Raising a lower bound with T1 and T2 operators, a few at a time: two C–N π bonds of cyanoacetylene with its C2–C3 bond stretched to 1.55 Å

Cyanoacetylene (C₃HN, SMILES C#CC#N, with its heavy atoms numbered from the left), with its C2–C3 bond stretched from 1.37 to 1.55 Å. It lies along z. Bond lengths in Å: C3–N 1.15. We keep 4 electrons in 4 localized RHF/6-31G orbitals, and freeze the other 22. Filled in the mean field: 1 = πy(C3–N), 2 = πx(C3–N). Empty: 3 = πy*(C3–N), 4 = πx*(C3–N).

Let a_p and b_p remove an up and a down electron from orbital p, and E_pq = a_p†a_q + b_p†b_q. Then H = Σ h_pq E_pq + ½ Σ (pq|rs) (E_pq E_rs − δ_qr E_ps) is defined by these rounded integrals, with h_pq = h_qp and (pq|rs) = (qp|rs) = (rs|pq). Any others are set to zero. That can drop small repulsion integrals, apart from their mean field, which we add to h. With that and the rounding, this H is only a model of the active space. Energies are in millihartree.
h11 = −1966, h22 = −1966, h33 = −1575, h44 = −1575, h13 = 90, h24 = 90
(11|11) = 519, (11|22) = 478, (11|33) = 527, (11|44) = 488, (22|22) = 519, (22|33) = 488, (22|44) = 527, (33|33) = 557, (33|44) = 514, (44|44) = 557
(12|12) = 21, (13|13) = 160, (14|14) = 16, (23|23) = 16, (24|24) = 160, (34|34) = 22
(11|13) = −33, (11|24) = −29, (22|13) = −29, (22|24) = −33, (33|13) = −23, (33|24) = −21, (44|13) = −21, (44|24) = −23
(12|14) = −2, (12|23) = −2, (12|34) = 19, (13|24) = 128, (14|23) = 16

E₀ is the lowest energy of this finite-basis H for N↑ = 2 up and N↓ = 2 down electrons. Write u_p = a_p†a_p and d_p = b_p†b_p for the occupations. ⟨H⟩ is linear in the moments, the expectation values of normal-ordered products, which make up the reduced density matrices (RDMs). As H is real, we can take the state to be real, so that a product and its adjoint have the same moment. We also average every state over exchanging up and down, so that ⟨d1⟩ = ⟨u1⟩ and so on. Minimizing ⟨H⟩ over all values of the moments that meet a chosen set of necessary conditions is a semidefinite program, and gives a lower bound (the variational 2-RDM method, or bootstrap).

The N-representability conditions that we impose are:
- Sum rules: ⟨(N↑ − 2)X⟩ = ⟨(N↓ − 2)X⟩ = 0, where X is 1, a_p†a_q or b_p†b_q.
- The square O†O has ⟨O†O⟩ ≥ 0 for every real combination O of the operators in a chosen basis, so that their moment matrix ⟨A†B⟩ is positive semidefinite. It has a block for each way of changing N↑ and N↓, up to exchanging them: a†a (with b†b and 1), a†b, aa, ba, a†a†, a†b†, a and a†. Complete blocks give the P (pair), Q (hole pair) and G (particle–hole) conditions.

For a cubic operator O, the three-body terms cancel in the anticommutator {O†, O} = O†O + OO†, which we take as its square. So ⟨{O†, O}⟩ ≥ 0 is one more condition on the same moments (Erdahl). Cubic operators in the basis get blocks of their own, with entries ⟨{A†, B}⟩. The blocks are a†aa (with b†ba) and b†aa, which if complete give the T2 condition, and aaa and baa, which give T1.

This H is small enough to diagonalize, so we do that first. To make a trial state, we take the main kets of the exact lowest state, and optimize and round their amplitudes. This trial state, which we don't normalize, gives an upper bound. In its kets, pq creates the singlet pair a_p†b_q† + a_q†b_p†, and pp creates a_p†b_p†.
ψ = 200|11 22⟩ − 28|11 44⟩ − 28|22 33⟩ − 12|13 24⟩ + 9|33 44⟩ + 6|12 34⟩ − 4|11 33⟩ − 4|22 44⟩
Its energy is U ≈ −5038.086, and its correlation energy, counted from its first ket, is 82. The orbitals hold 1.94, 1.94, 0.06 and 0.06 electrons. By the gap we mean U minus the lower bound, and by a gain or loss a rise or fall of the lower bound. We also use E₀ to judge our progress and decide when to stop.

We start with every linear and quadratic operator in the basis. The bound is then −5040.800.

At each step we look for single operators or small groups that would rule out the current minimizer, and shortlist them, mainly by cheap estimates that use ψ. We try each candidate by solving again, and keep the one that raises the bound most per operator. Those that we show or work through are picked afterwards: the winner, and a sample that favours large gains and violations. Choices are made before rounding, and ties or very near ties are broken arbitrarily. Gains, losses and computed bounds follow from the rounded gaps, so a very small gain or loss shows as zero. Moments, matrix entries, weights and other diagnostics are each rounded from unrounded values, so they can disagree in the last digits, or show as zero when small. Numbers are computed in floating point unless they are called proved. Proved bounds are rounded outwards, and the windows between them come from the printed numbers, as do percentages. By the minimizer we mean the optimal moments, taken near their analytic centre if they aren't unique.

The dual solution is a certificate: it writes ⟨H⟩ as the bound plus nonnegative terms, such as weighted squares. A term's slack is its value in ψ, so the slacks add up to the gap and show where the bound, or ψ, falls short. In a tight certificate, an operator's square can therefore have a large weight only if the operator nearly annihilates ψ. A certificate's split into squares isn't unique, so squares that we quote in different places can come from different splits.

Step 1. The gap is 2.714. We try 22 candidates, and show 6.
Terms with most slack, taking at most one from each block: the square of a1†a3 + a2†a4 + b1†b3 + b2†b4 + … with weight 199 has 1.2.
Gains from some candidates: b1†a4a1, b1†a3a2 and b3†a4a3 → 0.297; b2†a2a1 and b4†a3a2 → 0.032; b2†a4a1, b2†a3a2 and b4†a4a3 → 0.297; b4†a3a1 and b4†a4a2 → 0.026; b3a2a1, b1a4a1 and b1a3a2 → 0.297; b3a3a2 and b1a4a3 → 0.032.
A larger group can help where its members can't. So when progress is slow, we may also add many of a block's operators at once, and repeatedly drop those that the certificate needs least. Of the groups along the way that are small enough for one step (never over 14) and keep over 15% of the gain that the pruning starts with, we take the one that gains most per operator. Blocks that are hardly violated or lack fewer than four operators are left out. A dash means that the operators added gain too little to be worth pruning, or that pruning left no such group. In block a†aa the pruning starts from only 64 of the missing operators.
block | lowest eigenvalue if complete | missing operators | gain from all | group left by pruning | its gain | per operator
a†aa | −0.0026 | 88 | 1.879 | a3†a4a1, u4a2, d3a2, b3†b1a4, b4†b2a4 | 0.292 | 0.058
b†aa | −0.0014 | 24 | 0.764 | b1†a2a1, b1†a4a2, b2†a4a1, b2†a3a2, b2†a4a2, b3†a4a3, b4†a4a2, b4†a4a3 | 0.724 | 0.091
baa | −0.0014 | 24 | 0.764 | b3a2a1, b4a2a1, b1a3a1, b2a3a1, b4a3a1, b2a4a1, b2a3a2, b1a4a3 | 0.724 | 0.091
We keep b1†a4a1, b1†a3a2 and b3†a4a3.

If a square averages to −v at the minimizer, forcing it up to zero should raise the bound by about kv²/2, where k is its stiffness. A new operator often gains more than that, since it allows other squares too. One extra solve gives the stiffness of every square: 1/k = gᵀ(∇²Φ)⁻¹g, where g is the gradient of that average with respect to the independent moments, and Φ = −μ Σ log det is the interior-point solver's barrier, summed over the blocks and scalar inequalities, at the central path's point with μ = gap/200.

Step 2. The gap is 2.417. We try 22 candidates, and show 11.
(a) The minimizer has ⟨a2†b3†b2a3⟩ = −0.0052 (−0.0034 in ψ; coefficient 32 in ⟨H⟩, counting every term with this moment). For A = b2†a4a2 and B = b3†a4a3,
⟨{A†, A}⟩ = ⟨u2⟩ + ⟨u2u4⟩ − ⟨u2d2⟩ − ⟨u2d4⟩ = 0.0023
⟨{A†, B}⟩ = −⟨a2†b3†b2a3⟩ = 0.0052, ⟨{B†, B}⟩ = ⟨u3⟩ + ⟨u3u4⟩ − ⟨u3d3⟩ − ⟨u3d4⟩ = 0.0075
So O = A − 0.6B has ⟨{O†, O}⟩ = −0.0012, against 0.00007 in ψ.
Adding b2†a4a2 would give the enlarged matrix the lowest eigenvalue −0.0010, whose eigenvector's square has stiffness 81000, which suggests a gain of 0.041. It gains 0.082.
(b) The minimizer has ⟨u4⟩ = 0.0346 (0.0324 in ψ). For A = b2a4a2,
⟨{A†, A}⟩ = 1 − 2⟨u2⟩ − ⟨u4⟩ + ⟨u2u4⟩ + ⟨u2d2⟩ + ⟨u2d4⟩ = −0.00011
So O = A has ⟨{O†, O}⟩ = −0.00011, against 0.00075 in ψ.
Adding b2a4a2 would give eigenvalue −0.00011 and stiffness 180000, so we expect 0.001. It gains 0.008.
(c) The minimizer has ⟨u2d3⟩ = 0.0244 (0.0226 in ψ). For A = b2†a3a1 and B = b1†a4a1,
⟨{A†, A}⟩ = ⟨u2⟩ + ⟨u1u3⟩ − ⟨u1d2⟩ − ⟨u2d3⟩ = −0.00011
⟨{A†, B}⟩ = −⟨a1†b3†b4a2⟩ = 0.0028, ⟨{B†, B}⟩ = ⟨u1⟩ + ⟨u1u4⟩ − ⟨u1d1⟩ − ⟨u1d4⟩ = 0.017
So O = A − 0.2B has ⟨{O†, O}⟩ = −0.00055, against 0.000007 in ψ.
Adding b2†a3a1 would give eigenvalue −0.00063 and stiffness 180000, so we expect 0.036. It gains 0.194.
Gains from other candidates: a2†a3a1, b1†b4a1 and b2†b3a1 → 0.144; a2†a3a1 and b2†b3a1 → 0.082; b1†a3a1 and b4†a4a3 → 0.121; b3†a4a2 → 0.008; b4†a3a1 → 0.001; b2a3a1 and b2a4a2 → 0.131; b3a3a1 and b4a3a2 → 0.126; b3a3a1 and b3a4a2 → 0.139.
We keep b2†a3a1, which takes two electrons from πy(C3–N) and πy*(C3–N) and puts one into πx(C3–N). Since b2†a3a1 puts an electron into the nearly full πx(C3–N), and its adjoint puts an electron into the nearly full πy(C3–N), both nearly annihilate ψ, and its square averages to only 0.0007 there. The new certificate has b2†a3a1 in the square of b2†a3a1 + 0.51 b3†a4a3 − 0.37 b1†a4a1 − 0.35 b1†a3a2, with weight 340.

Step 3. The gap is 2.223. We try 22 candidates.
Slack in each block or other part of the certificate, leaving out any that rounds to zero: a†a 1.55, a†b 0.11, aa 0.01, ba 0.11, a†a† 0.01, a†b† 0.42, b†aa 0.01.
As a check, we then solve for each operator not yet in block b†aa, with these gains: b1†a2a1 → 0.000; b1†a3a1 → 0.000; b1†a4a2 → 0.000; b1†a4a3 → 0.000; b2†a2a1 → 0.000; b2†a4a1 → 0.000; b2†a3a2 → 0.000; b2†a4a2 → 0.185; b2†a4a3 → 0.000; b3†a2a1 → 0.003; b3†a3a1 → 0.000; b3†a4a1 → 0.000; b3†a3a2 → 0.000; b3†a4a2 → 0.000; b4†a2a1 → 0.000; b4†a3a1 → 0.002; b4†a4a1 → 0.000; b4†a3a2 → 0.000; b4†a4a2 → 0.001; b4†a4a3 → 0.000.
The best of these is also the best of our candidates. We keep b2†a4a2, which takes two electrons from πx(C3–N) and πx*(C3–N) and puts one into πx(C3–N). The new certificate has b2†a4a2 in the square of b2†a4a2 + 0.37 b1†a4a1 + 0.07 b1†a3a2 − 0.06 b3†a4a3 + …, with weight 336.

Step 4. The gap is 2.038. We try 31 candidates, and show 4.
Gains from some candidates: b1†a3a1 and b4†a4a3 → 0.051; b2†a4a1 and b4†a4a3 → 0.050; b4a2a1 and b1a4a2 → 0.051; b4a3a1 and b1a4a3 → 0.044.
We again add many operators at once and prune them. In block a†aa the pruning starts from only 64 of the missing operators.
block | lowest eigenvalue if complete | missing operators | gain from all | group left by pruning | its gain | per operator
a†aa | −0.0020 | 88 | 1.203 | u1a4, u2a4, a3†a2a1, u3a4, b1†b4a1, d1a4, d2a4, b3†b1a2, d3a4, b4†b2a2, d4a4 | 0.190 | 0.017
b†aa | −0.00090 | 19 | 0.088 | b1†a3a1, b4†a4a3 | 0.051 | 0.026
baa | −0.00090 | 24 | 0.088 | b4a3a1, b1a4a3 | 0.044 | 0.022
We keep b1†a3a1 and b4†a4a3.

Step 5. The gap is 1.987. We try 39 candidates, and show 4.
Gains from some candidates: b2†a4a1 → 0.021; b4a2a1 and b2a4a1 → 0.004; b1a3a1 and b2a3a2 → 0.005; b4a4a1 and b2a4a3 → 0.023.
We again add many operators at once and prune them. In block a†aa the pruning starts from only 64 of the missing operators.
block | lowest eigenvalue if complete | missing operators | gain from all | group left by pruning | its gain | per operator
a†aa | −0.0019 | 88 | 1.152 | a2†a4a3, u3a1, u4a1, a4†a3a2, d1a1, b1†b3a3, b2†b4a3, b2†b3a4, b3†b2a4, b4†b3a2 | 0.294 | 0.029
b†aa | −0.00039 | 17 | 0.037 | – | – | –
baa | −0.00039 | 24 | 0.037 | – | – | –
We keep a2†a4a3, u3a1, u4a1, a4†a3a2, d1a1, b1†b3a3, b2†b4a3, b2†b3a4, b3†b2a4 and b4†b3a2.

Step 6. The gap is 1.693. We try 48 candidates, and show 7.
The minimizer has ⟨a1†a4†a3a2⟩ = −0.0250 (−0.0236 in ψ; coefficient −436 in ⟨H⟩) and ⟨u4⟩ = 0.0334 (0.0324 in ψ). For A = b4a3a2 and B = b4a4a1,
⟨{A†, A}⟩ = 1 − ⟨u2⟩ − ⟨u3⟩ − ⟨u4⟩ + ⟨u2u3⟩ + ⟨u2d4⟩ + ⟨u3d4⟩ = 0.01557
⟨{A†, B}⟩ = ⟨a1†a4†a3a2⟩ = −0.02496, ⟨{B†, B}⟩ = 1 − ⟨u1⟩ − 2⟨u4⟩ + ⟨u1u4⟩ + ⟨u1d4⟩ + ⟨u4d4⟩ = 0.03937
So O = A + 0.6B has ⟨{O†, O}⟩ = −0.00021, against 0.000067 in ψ.
Adding b4a4a1 and b4a3a2 would give eigenvalue −0.00018 and stiffness 1200000, so we expect 0.019. They gain 0.030, though neither helps alone.
Other candidates:
add | lowest eigenvector of the enlarged matrix | eigenvalue −v | eigenvector's square in ψ | k | kv²/2 | gain
u1a3 | 0.9 u3a1 + 0.2 u4a1 + 0.2 a4†a3a2 + 0.006 u1a3 + … | −0.000036 | 0.00057 | 3400000 | 0.002 | 0.006
b1†b4a4 | 0.8 u3a1 + 0.4 b3†b2a4 + 0.2 u4a1 − 0.03 b1†b4a4 + … | −0.00037 | 0.00034 | 1500000 | 0.10 | 0.147
d2a1 | 0.6 u4a1 + 0.6 a4†a3a2 + 0.3 u3a1 + 0.2 d2a1 + … | −0.00053 | 0.00033 | 850000 | 0.12 | 0.114
b4†b2a3 | 0.9 u3a1 + 0.3 u4a1 + 0.3 a4†a3a2 − 0.08 b4†b2a3 + … | −0.000087 | 0.00067 | 6800000 | 0.026 | 0.040
b2†a4a1 | 0.9 b4†a4a3 + 0.4 b2†a4a1 + 0.04 b1†a3a1 | −0.00020 | 0.000003 | 380000 | 0.008 | 0.012
b4†a4a2 | 0.6 b3†a4a3 − 0.4 b4†a4a2 − 0.4 b1†a4a1 − 0.4 b1†a3a2 + … | −0.00044 | 0.00032 | 48000 | 0.005 | 0.006
We keep b1†b4a4, which takes two electrons from πx*(C3–N) and puts one into πy(C3–N).

Step 7. The gap is 1.546. We try 47 candidates, and show 9.
Slack by part: a†a 1.06, a†b 0.07, ba 0.12, a†b† 0.12, a†aa 0.18.
Terms with most slack: the square of a2†a4 + b2†b4 + 0.6 a1†a3 + 0.6 b1†b3 + … with weight 230 has 0.92.
The minimizer has ⟨a2†b4†b3a3⟩ = −0.0025 (0.0000 in ψ; coefficient 0 in ⟨H⟩). For A = b3†a4a2, B = b4†a4a3, C = b2†a2a1 and D = b2†a4a1,
⟨{A†, A}⟩ = ⟨u3⟩ + ⟨u2u4⟩ − ⟨u2d3⟩ − ⟨u3d4⟩ = 0.0008
⟨{A†, B}⟩ = −⟨a2†b4†b3a3⟩ = 0.0025, ⟨{B†, B}⟩ = ⟨u4⟩ + ⟨u3u4⟩ − ⟨u3d4⟩ − ⟨u4d4⟩ = 0.0067
⟨{A†, C}⟩ = ⟨a1†b3†b2a4⟩ = −0.0023, ⟨{B†, C}⟩ = 0, ⟨{C†, C}⟩ = ⟨u2⟩ + ⟨u1u2⟩ − ⟨u1d2⟩ − ⟨u2d2⟩ = 0.007
⟨{A†, D}⟩ = −⟨a1†b3†b2a2⟩ = −0.0027, ⟨{B†, D}⟩ = −⟨a1†b4†b2a3⟩ = −0.0166, ⟨{C†, D}⟩ = ⟨u1a2†a4⟩ − ⟨d2a2†a4⟩ = 0.001, ⟨{D†, D}⟩ = ⟨u2⟩ + ⟨u1u4⟩ − ⟨u1d2⟩ − ⟨u2d4⟩ = 0.040
So O = A − B + 0.3C − 0.3D has ⟨{O†, O}⟩ = −0.0032, against 0.00061 in ψ.
Adding b2†a2a1, b2†a4a1 and b3†a4a2 would give eigenvalue −0.0015 and stiffness 15000, so we expect 0.017. They gain 0.014, and separately they gain 0.003, 0.005 and 0.008.
Other candidates:
add | eigenvector | −v | in ψ | k | kv²/2 | gain
d1a3 | 0.9 u3a1 + 0.2 b3†b2a4 + 0.2 u4a1 + 0.008 d1a3 + … | −0.000063 | 0.00036 | 2200000 | 0.004 | 0.010
d2a1 | 0.6 u4a1 + 0.6 a4†a3a2 − 0.3 d1a1 + 0.2 d2a1 + … | −0.00077 | 0.00015 | 820000 | 0.24 | 0.167
d2a3 | 0.9 u3a1 + 0.2 b3†b2a4 + 0.2 u4a1 + 0.008 d2a3 + … | −0.000056 | 0.00036 | 2400000 | 0.004 | 0.009
d4a1 | 0.7 u4a1 + 0.5 a4†a3a2 + 0.5 u3a1 − 0.3 d4a1 + … | −0.00024 | 0.00045 | 1200000 | 0.035 | 0.043
b1†a2a1 | 0.8 b2†a3a1 + 0.3 b1†a2a1 + 0.3 b3†a4a3 − 0.3 b2†a4a2 + … | −0.0010 | 0.00074 | 27000 | 0.014 | 0.023
b3†a3a2 | 0.8 b2†a3a1 + 0.4 b3†a4a3 − 0.3 b2†a4a2 + 0.2 b3†a3a2 + … | −0.00060 | 0.00054 | 76000 | 0.014 | 0.024
b3†a4a2 | 0.7 b3†a4a2 − 0.6 b1†a3a1 − 0.5 b4†a4a3 | −0.0010 | 0.00051 | 20000 | 0.010 | 0.008
b4a4a1, b4a3a2 | 0.9 b4a3a2 + 0.5 b4a4a1 | −0.00026 | 0.000018 | 1200000 | 0.041 | 0.052
We keep d2a1, which takes two electrons from πy(C3–N) and πx(C3–N) and puts one into πx(C3–N). To see why d2a1 and d1a1 go together, note that d2a1|11 22⟩ = d1a1|11 22⟩. So this ket of ψ is annihilated by d2a1 − d1a1. Its square averages to 0.054 in ψ, against 1.0 for d2a1 alone. The new certificate has d2a1 in the square of u4a1 + 0.93 u3a1 + 0.91 a4†a3a2 − 0.38 d1a1 + 0.31 d2a1 + …, with weight 141.

Step 8. The gap is 1.379. We try 47 candidates, and show 7.
The minimizer has ⟨u3u4⟩ = 0.0045 (0.0053 in ψ) and ⟨d1a1†a3⟩ = 0.004 (0.000 in ψ; coefficient −132 in ⟨H⟩). For A = b3†a4a3, B = b1†a3a2 and C = b1†a2a1,
⟨{A†, A}⟩ = ⟨u3⟩ + ⟨u3u4⟩ − ⟨u3d3⟩ − ⟨u3d4⟩ = 0.00677
⟨{A†, B}⟩ = ⟨a1†b4†b2a3⟩ = 0.01642, ⟨{B†, B}⟩ = ⟨u1⟩ − ⟨u1d2⟩ − ⟨u1d3⟩ + ⟨u2u3⟩ = 0.0400
⟨{A†, C}⟩ = 0, ⟨{B†, C}⟩ = ⟨d1a1†a3⟩ − ⟨u2a1†a3⟩ = 0.0040, ⟨{C†, C}⟩ = ⟨u1⟩ + ⟨u1u2⟩ − ⟨u1d1⟩ − ⟨u1d2⟩ = 0.007
So O = A − 0.4B + 0.2C has ⟨{O†, O}⟩ = −0.00033, against 0.00030 in ψ.
Adding b1†a2a1 would give eigenvalue −0.00042 and stiffness 74000, so we expect 0.007. It gains 0.014.
Other candidates:
add | eigenvector | −v | in ψ | k | kv²/2 | gain
a2†a4a1 | 0.6 u3a1 + 0.5 u4a1 + 0.5 a4†a3a2 − 0.022 a2†a4a1 + … | −0.000028 | 0.00027 | 7500000 | 0.003 | 0.009
b1†b3a1, b2†b3a2, b2†b1a4 | 0.6 u3a1 + 0.4 b2†b3a2 + 0.4 u4a1 + 0.3 a4†a3a2 + … | −0.00071 | 0.00055 | 120000 | 0.030 | 0.052
d3a1 | 0.6 u4a1 + 0.5 a4†a3a2 + 0.4 u3a1 − 0.2 d3a1 + … | −0.000067 | 0.00018 | 4100000 | 0.009 | 0.018
b4†b2a3 | 0.6 u4a1 + 0.5 u3a1 + 0.5 a4†a3a2 − 0.08 b4†b2a3 + … | −0.00011 | 0.00032 | 6400000 | 0.039 | 0.055
b1†a4a3 | 0.6 b3†a4a3 − 0.5 b1†a4a1 − 0.5 b1†a3a2 − 0.005 b1†a4a3 + … | −0.000024 | 0.000044 | 980000 | <0.001 | 0.001
b3†a2a1 | 0.6 b3†a4a3 − 0.5 b1†a4a1 − 0.4 b1†a3a2 + 0.015 b3†a2a1 + … | −0.000095 | 0.00010 | 3000000 | 0.014 | 0.020
We keep b4†b2a3, which takes two electrons from πx(C3–N) and πy*(C3–N) and puts one into πx*(C3–N).

Step 9. The gap is 1.324. We try 64 candidates, and show 10.
The minimizer has ⟨u4⟩ = 0.0332 (0.0324 in ψ). For A = b4a4a2 and B = b1a4a3,
⟨{A†, A}⟩ = 1 − ⟨u2⟩ − 2⟨u4⟩ + ⟨u2u4⟩ + ⟨u2d4⟩ + ⟨u4d4⟩ = 0.00048
⟨{A†, B}⟩ = ⟨a1†b3†b2a4⟩ = −0.00225, ⟨{B†, B}⟩ = 1 − ⟨u1⟩ − ⟨u3⟩ − ⟨u4⟩ + ⟨u1d3⟩ + ⟨u1d4⟩ + ⟨u3u4⟩ = 0.0070
So O = A + 0.3B has ⟨{O†, O}⟩ = −0.00024, against 0.000007 in ψ.
Adding b4a4a2 and b1a4a3 would give eigenvalue −0.00022 and stiffness 400000, so we expect 0.010. They gain 0.016, though neither helps alone.
Other candidates:
add | eigenvector | −v | in ψ | k | kv²/2 | gain
b1†b3a1 | 0.8 u3a1 + 0.3 u4a1 + 0.3 a4†a3a2 + 0.09 b1†b3a1 + … | −0.00018 | 0.00048 | 730000 | 0.012 | 0.023
b1†b3a1, b2†b4a1, d3a1 | 0.6 u3a1 + 0.4 d3a1 + 0.3 b3†b2a4 + 0.3 a4†a3a2 + … | −0.00070 | 0.00070 | 110000 | 0.027 | 0.061
d3a3 | 0.9 u3a1 + 0.3 b3†b2a4 + 0.2 b4†b3a2 − 0.07 d3a3 + … | −0.00016 | 0.00038 | 750000 | 0.010 | 0.025
d3a1 | 0.6 d3a1 + 0.4 u3a1 + 0.4 b3†b2a4 − 0.3 d2a1 + … | −0.00028 | 0.00020 | 200000 | 0.008 | 0.025
b3†a2a1 | 0.6 b3†a4a3 − 0.5 b1†a4a1 − 0.4 b1†a3a2 + 0.013 b3†a2a1 + … | −0.000070 | 0.000086 | 4600000 | 0.011 | 0.015
b3†a3a1 | 0.8 b1†a3a1 + 0.5 b4†a4a3 + 0.4 b3†a3a1 | −0.00060 | 0.00039 | 42000 | 0.008 | 0.011
b3†a3a1, b4†a3a2 | 0.7 b3†a3a1 + 0.6 b1†a3a1 + 0.4 b4†a4a3 − 0.1 b4†a3a2 | −0.0010 | 0.00011 | 27000 | 0.014 | 0.012
b4†a2a1 | 0.9 b1†a3a1 + 0.5 b4†a4a3 + 0.008 b4†a2a1 | −0.000025 | 0.000030 | 1100000 | <0.001 | 0.002
b4†a4a1, b4†a3a2 | 0.7 b1†a3a1 − 0.6 b4†a4a1 + 0.3 b4†a4a3 − 0.3 b4†a3a2 | −0.00080 | 0.000078 | 21000 | 0.007 | 0.007
We keep d3a3, which takes two electrons from πy*(C3–N) and puts one into πy*(C3–N).

Step 10. The gap is 1.299. We try 68 candidates, and show 9.
The minimizer has ⟨u2u3⟩ = 0.0274 (0.0260 in ψ) and ⟨u2d3⟩ = 0.0245 (0.0226 in ψ). For A = b3†b2a4, B = b3†b4a2, C = b4†b2a3 and D = a4†a3a2,
⟨{A†, A}⟩ = ⟨u3⟩ − ⟨u2u3⟩ + ⟨u2d4⟩ − ⟨u3d4⟩ = 0.00743
⟨{A†, B}⟩ = ⟨a2†b4†b2a4⟩ = 0.01024, ⟨{B†, B}⟩ = ⟨u3⟩ − ⟨u2d3⟩ + ⟨u2d4⟩ − ⟨u3u4⟩ = 0.01563
⟨{A†, C}⟩ = −⟨a3†b3†b4a4⟩ = −0.00519, ⟨{B†, C}⟩ = 0, ⟨{C†, C}⟩ = ⟨u4⟩ − ⟨u2u4⟩ + ⟨u2d3⟩ − ⟨u3d4⟩ = 0.046
⟨{A†, D}⟩ = 0, ⟨{B†, D}⟩ = ⟨a3†b3†b4a4⟩ = 0.0052, ⟨{C†, D}⟩ = −⟨a2†b4†b2a4⟩ = −0.0102, ⟨{D†, D}⟩ = ⟨u4⟩ + ⟨u2u3⟩ − ⟨u2u4⟩ − ⟨u3u4⟩ = 0.054
So O = A − 0.7B + 0.1C + 0.09D has ⟨{O†, O}⟩ = −0.00023, against 0.00010 in ψ.
Adding b3†b4a2 would give eigenvalue −0.00023 and stiffness 150000, so we expect 0.004. It gains 0.013.
Other candidates:
add | eigenvector | −v | in ψ | k | kv²/2 | gain
u1a3 | 0.8 u3a1 + 0.3 b3†b2a4 − 0.3 u4a1 + 0.011 u1a3 + … | −0.00012 | 0.00027 | 430000 | 0.003 | 0.009
b2†b4a1 | 0.7 u4a1 + 0.6 a4†a3a2 − 0.3 d1a1 − 0.03 b2†b4a1 + … | −0.000048 | 0.00021 | 1600000 | 0.002 | 0.006
d3a1 | 0.6 d3a1 + 0.4 u3a1 + 0.4 b3†b2a4 − 0.3 d2a1 + … | −0.00040 | 0.00020 | 190000 | 0.015 | 0.029
b3†b1a3 | 0.6 u3a1 − 0.4 a4†a3a2 − 0.4 u4a1 − 0.3 b3†b1a3 + … | −0.000068 | 0.00020 | 650000 | 0.002 | 0.005
b3†a3a1 | 0.7 b1†a3a1 + 0.5 b3†a3a1 + 0.5 b4†a4a3 | −0.00094 | 0.00049 | 32000 | 0.014 | 0.018
b3†a3a2 | 0.6 b2†a4a2 − 0.6 b3†a4a3 + 0.4 b1†a4a1 − 0.2 b3†a3a2 + … | −0.00046 | 0.00044 | 100000 | 0.011 | 0.027
b4†a4a2 | 0.6 b2†a4a2 − 0.6 b3†a4a3 + 0.5 b4†a4a2 − 0.2 b2†a3a1 + … | −0.00079 | 0.00044 | 37000 | 0.012 | 0.019
b4a2a1, b1a4a2, b3a4a2 | 0.7 b1a4a2 + 0.5 b3a4a2 − 0.5 b4a2a1 | −0.00094 | 0.00049 | 32000 | 0.014 | 0.018
We keep d3a1, which takes two electrons from πy(C3–N) and πy*(C3–N) and puts one into πy*(C3–N). Note that (d3a1)†|22 33⟩ = −(b1†b3a3)†|11 22⟩. These kets have amplitudes −28 and 200 in ψ, so they cancel in the adjoint of d3a1 − 0.14 b1†b3a3. Its square averages to 0.013 in ψ, against 0.032 for d3a1 alone. The new certificate has d3a1 in the square of d3a1 + 0.63 a4†a3a2 + 0.4 b3†b2a4 − 0.18 b1†b3a3 + …, with weight 109.

Step 11. The gap is 1.270. We try 67 candidates, and show 14.
(a) The minimizer has ⟨a1†b2†b1a4⟩ = 0.0015 (0.0000 in ψ; coefficient −8 in ⟨H⟩). For A = b2†a4a2, B = b1†a4a1 and C = b1†a2a1,
⟨{A†, A}⟩ = ⟨u2⟩ + ⟨u2u4⟩ − ⟨u2d2⟩ − ⟨u2d4⟩ = 0.00187
⟨{A†, B}⟩ = −⟨a1†b2†b1a2⟩ = −0.00524, ⟨{B†, B}⟩ = ⟨u1⟩ + ⟨u1u4⟩ − ⟨u1d1⟩ − ⟨u1d4⟩ = 0.0148
⟨{A†, C}⟩ = ⟨a1†b2†b1a4⟩ = 0.00145, ⟨{B†, C}⟩ = ⟨u1a2†a4⟩ − ⟨d1a2†a4⟩ = 0.0001, ⟨{C†, C}⟩ = ⟨u1⟩ + ⟨u1u2⟩ − ⟨u1d1⟩ − ⟨u1d2⟩ = 0.0067
So O = A + 0.4B − 0.2C has ⟨{O†, O}⟩ = −0.00028, against 0.00034 in ψ.
Adding b1†a2a1 would give eigenvalue −0.00049 and stiffness 69000, so we expect 0.008. It gains 0.024.
(b) The minimizer has ⟨a1†b2†b3a2⟩ = 0.0019 (0.0000 in ψ; coefficient −8 in ⟨H⟩) and ⟨u3d3⟩ = 0.0217 (0.0206 in ψ). For A = b2†a4a2, B = b3†a4a3 and C = b3†a4a1,
⟨{A†, A}⟩ = ⟨u2⟩ + ⟨u2u4⟩ − ⟨u2d2⟩ − ⟨u2d4⟩ = 0.00187
⟨{A†, B}⟩ = −⟨a2†b3†b2a3⟩ = 0.00353, ⟨{B†, B}⟩ = ⟨u3⟩ + ⟨u3u4⟩ − ⟨u3d3⟩ − ⟨u3d4⟩ = 0.00666
⟨{A†, C}⟩ = −⟨a1†b2†b3a2⟩ = −0.0019, ⟨{B†, C}⟩ = ⟨u4a1†a3⟩ − ⟨d3a1†a3⟩ = 0.0018, ⟨{C†, C}⟩ = ⟨u3⟩ + ⟨u1u4⟩ − ⟨u1d3⟩ − ⟨u3d4⟩ = 0.040
So O = A − 0.5B + 0.07C has ⟨{O†, O}⟩ = −0.00019, against 0.00018 in ψ.
Adding b3†a4a1 would give eigenvalue −0.00025 and stiffness 260000, so we expect 0.008. It gains 0.021.
Gains from other candidates: u2a1 → 0.004; b1†b3a1, b2†b3a2 and b2†b1a4 → 0.030; b1†b2a2 → 0.017; b2†b3a2, b2†b1a4 and b4†b3a4 → 0.024; b4†b3a4 → 0.013; b3†a2a1 → 0.014; b3†a3a1 → 0.015; b3†a3a1 and b4†a3a2 → 0.015; b3†a3a2 → 0.023; b4†a4a2 → 0.014; b4a2a1, b1a4a2 and b3a4a2 → 0.015; b3a4a1 and b4a4a2 → 0.006.
We keep b1†a2a1, which takes two electrons from πy(C3–N) and πx(C3–N) and puts one into πy(C3–N).

At steps 8 and 9 we also tried adding many operators at once and pruning them, but got no better small group. With 23 operators added, the bound is −5039.332 and the gap is 1.246. We stop here, after trying two more steps and undoing them, because they gain little per operator. The first one's best candidate, b3†a2a1, would gain only 0.016. Adding many operators at once and pruning them gives no better small group.

To judge what completing one block would gain, we can add up kv²/2 over the negative eigenvectors that it would have at the last minimizer:
block | lowest eigenvalue | Σ kv²/2 | gain
a†aa | −0.0019 | 0.35 | 0.411
b†aa | −0.0012 | 0.058 | 0.062
aaa | 0 | 0 | 0.000
baa | −0.0012 | 0.058 | 0.062
Completing every cubic block would leave a gap of 0.835.

To see which of the first 10 choices still matter, we take each out of the final basis in turn:
operators | gain when added | loss if removed now
b1†a4a1, b1†a3a2, b3†a4a3 | 0.297 | 0.226
b2†a3a1 | 0.194 | 0.236
b2†a4a2 | 0.185 | 0.094
b1†a3a1, b4†a4a3 | 0.051 | 0.057
a2†a4a3, u3a1, u4a1, a4†a3a2, d1a1, b1†b3a3, b2†b4a3, b2†b3a4, b3†b2a4, b4†b3a2 | 0.294 | 0.739
b1†b4a4 | 0.147 | 0.189
d2a1 | 0.167 | 0.015
b4†b2a3 | 0.055 | 0.071
d3a3 | 0.025 | 0.040
d3a1 | 0.029 | 0.033

The sum-of-squares certificate for the conditions that we chose, rounded to rational numbers and verified in exact arithmetic, proves E₀ ≥ −5039.333. These are some of its main squares:
weight | operator | slack
205 | b2†b4 + 0.64 a1†a3 + 0.62 b1†b3 + 0.55 a2†a4 + … | 0.60
236 | b2†a4a2 − 0.23 b3†a4a3 − 0.19 b1†a3a2 − 0.11 b1†a4a1 + … | 0.001
221 | u3a1 + 0.77 u4a1 + 0.77 a4†a3a2 + 0.28 b3†b2a4 + … | 0.19
108 | b3†a4a3 − 0.71 b1†a3a2 − 0.51 b1†a4a1 + 0.06 b1†a2a1 | 0.01
59 | d3a1 + 0.87 a4†a3a2 + 0.51 u4a1 − 0.42 b4†b2a3 + … | 0.02
54 | b1†a4a1 + 0.61 b1†a3a2 + … | 0.003
Since b2†b4 puts an electron into the nearly full πx(C3–N), it nearly annihilates ψ, and its square averages to only 0.031 there.

With the trial state, we have proved −5039.333 ≤ E₀ ≤ −5038.086, a window of 1.247, or 1.5% of ψ's correlation energy. Our earlier diagonalization gave E₀ ≈ −5038.130, so the lower bound is off by 1.203 and the upper by 0.044.